A spin glass with unequal bonds on the square lattice, repeating every 30 sites

The infinite square lattice consists of the integer points (x, y), with metric R² = x² + y². Spins σ = ±1 have H = −Σ J σσ′, with bonds on the pairs at R² = 1. The couplings have periods (6,0) and (0,5). Counting x from 0 along each row, the rows y = 0 to 4 of a cell are abcdef, ghijkl, mnopqr, stuvwx, yzABCD. Two letters name a bond, which may cross into the next cell. Unless listed, J = 1.

Sample 1: J = −1 on bc, cd, eC, fD, hn, kq, rx, st, yD; J = −2 on dB, mn; J = 2 on io, nt, qr, sy, uv, wC, xD; J = −3 on cA, vw; J = 3 on ci, dj, tz, wx, BC.
Sample 2: J = −1 on bz, ci, fl, mn, st, sy, AB; J = −2 on hi, hn, xD, zA; J = 2 on bh, de, ij, io, jk, qw, tu, wx, CD; J = −3 on mr, vw; J = 3 on ef, jp, ms, nt, rx, vB, yz.
Sample 3: J = −1 on bh, ef, io, jp, kl, kq, pq, tu, BC, CD; J = −2 on fD, wC; J = 2 on ek, gh, hi, jk, uA; J = −3 on ij, no; J = 3 on de, eC, lr, mn, ms, op, ou, tz, wx.
Sample 4: J = −1 on bc, bz, ci, ek, hi, ij, no, nt, op, ou, sx, uv, yD, BC; J = −2 on bh, ms, pv; J = 2 on dj, sy, tz, xD; J = −3 on ag, fl, qr, st; J = 3 on de, ef, gh, jp, kl, qw, wC, AB.

Bound each sample's ground-state energy per cell, E₀, over all configurations of the infinite lattice.

Per cell, E = −S + 2W, where S is the sum of the strengths |J|, and W is that sum over the broken (positive) terms. A loop with a negative product of J is frustrated: it must break a bond. If such loops are weighted so that those through each term add to at most its strength, their total weight is at most W. Those tried here repeat no letter, and loops must close in the infinite lattice.

Sample 1 has S = 83. Its shortest candidates have 4 terms (bcih, cdBA, cdji, hion, jkqp, klrq, mrxs, pqwv, qrxw, stzy, sxDy, vwCB), and the best weights give W ≥ 7. Breaking cd, hi, kq, qw, st, sx, vB in every cell would pay for these, but gives mntzys no break. Allowing up to 6, 8 terms (38, 138 candidates) gives 17/2, 9.
The certificate puts weight 1 on cdji, hion, klrq, pqwv, vwCB, uvwCBA; 1/2 on mrxs, stzy, sxDy, abztsy, abztnmsy, mntzyDxr. So E₀ ≥ −83 + 2·9 = −65.
Setting σ = +1 only on a, b, g, h, m, s, and reversing all spins with each step of (6,0) or (0,5), breaks cd, hi, kq, rx, sy, vw, so W = 9 and E₀ = −65. The shortest loops proved 78% of W.

Sample 2 has S = 91. Its shortest candidates have 4 terms (abzy, aflg, cdBA, cdji, eflk, glrm, mrxs, pqwv, tuAz, uvBA, vwCB, wxDC), and the best weights give W ≥ 8. Breaking ab, cd, fl, gm, pq, sx, uA, wC in every cell would pay for these, but gives aghbzy no break. Allowing up to 6 terms (42 candidates) gives 10.
The certificate puts weight 1 on abzy, cdji, eflk, glrm, mrxs, tuAz, vwCB, jkqwvp, mrxDys, opqwvu. So E₀ ≥ −91 + 2·10 = −71.
Setting σ = −1 only on a, b, c, g, h, m, q, r, s, w, x, A, and reversing all spins with each step of (6,0), breaks ay, cd, fl, kq, lr, pq, sx, uA, wC, yD, so W = 10 and E₀ = −71. The shortest loops proved 80% of W.

Sample 3 has S = 89. Its shortest candidates have 4 terms (abhg, afDy, bcih, cdji, deCB, efDC, ijpo, jkqp, pqwv, tuAz), and the best weights give W ≥ 8. Breaking af, bh, cd, dB, ef, io, pq, tu in every cell would pay for these, but gives aglfDy no break. Allowing up to 6 terms (36 candidates) gives 9.
The certificate puts weight 1 on abhg, afDy, cdji, deCB, efDC, ijpo, pqwv, bcAutz, nouAzt. So E₀ ≥ −89 + 2·9 = −71.
Setting σ = +1 only on d, e, j, k, o, p, u, v, A, B, C breaks bh, cd, cA, fD, jp, vw, zA, BC, so W = 9 and E₀ = −71. The shortest loops proved 89% of W.

Sample 4 has S = 91. Its shortest candidates have 4 terms (abzy, afDy, deCB, dekj, klrq, mnts, nout, pqwv, qrxw, stzy, uvBA, vwCB), and the best weights give W ≥ 9. Breaking ay, dB, ek, kq, nt, rx, uv, vw, yz in every cell would pay for these, but gives cdeCBA no break. Allowing up to 6 terms (40 candidates) gives 10.
The certificate puts weight 1 on afDy, dekj, deCB, klrq, mnts, pqwv, stzy, uvBA, mrqwxs, qrxDCw. So E₀ ≥ −91 + 2·10 = −71.
Setting σ = +1 only on a, b, i, k, l, o, r, s, v, y, and reversing all spins with each step of (6,0), breaks jk, kq, nt, rx, sx, vw, vB, yz, yD, BC, so W = 10 and E₀ = −71. The shortest loops proved 90% of W.

All this took 2 s.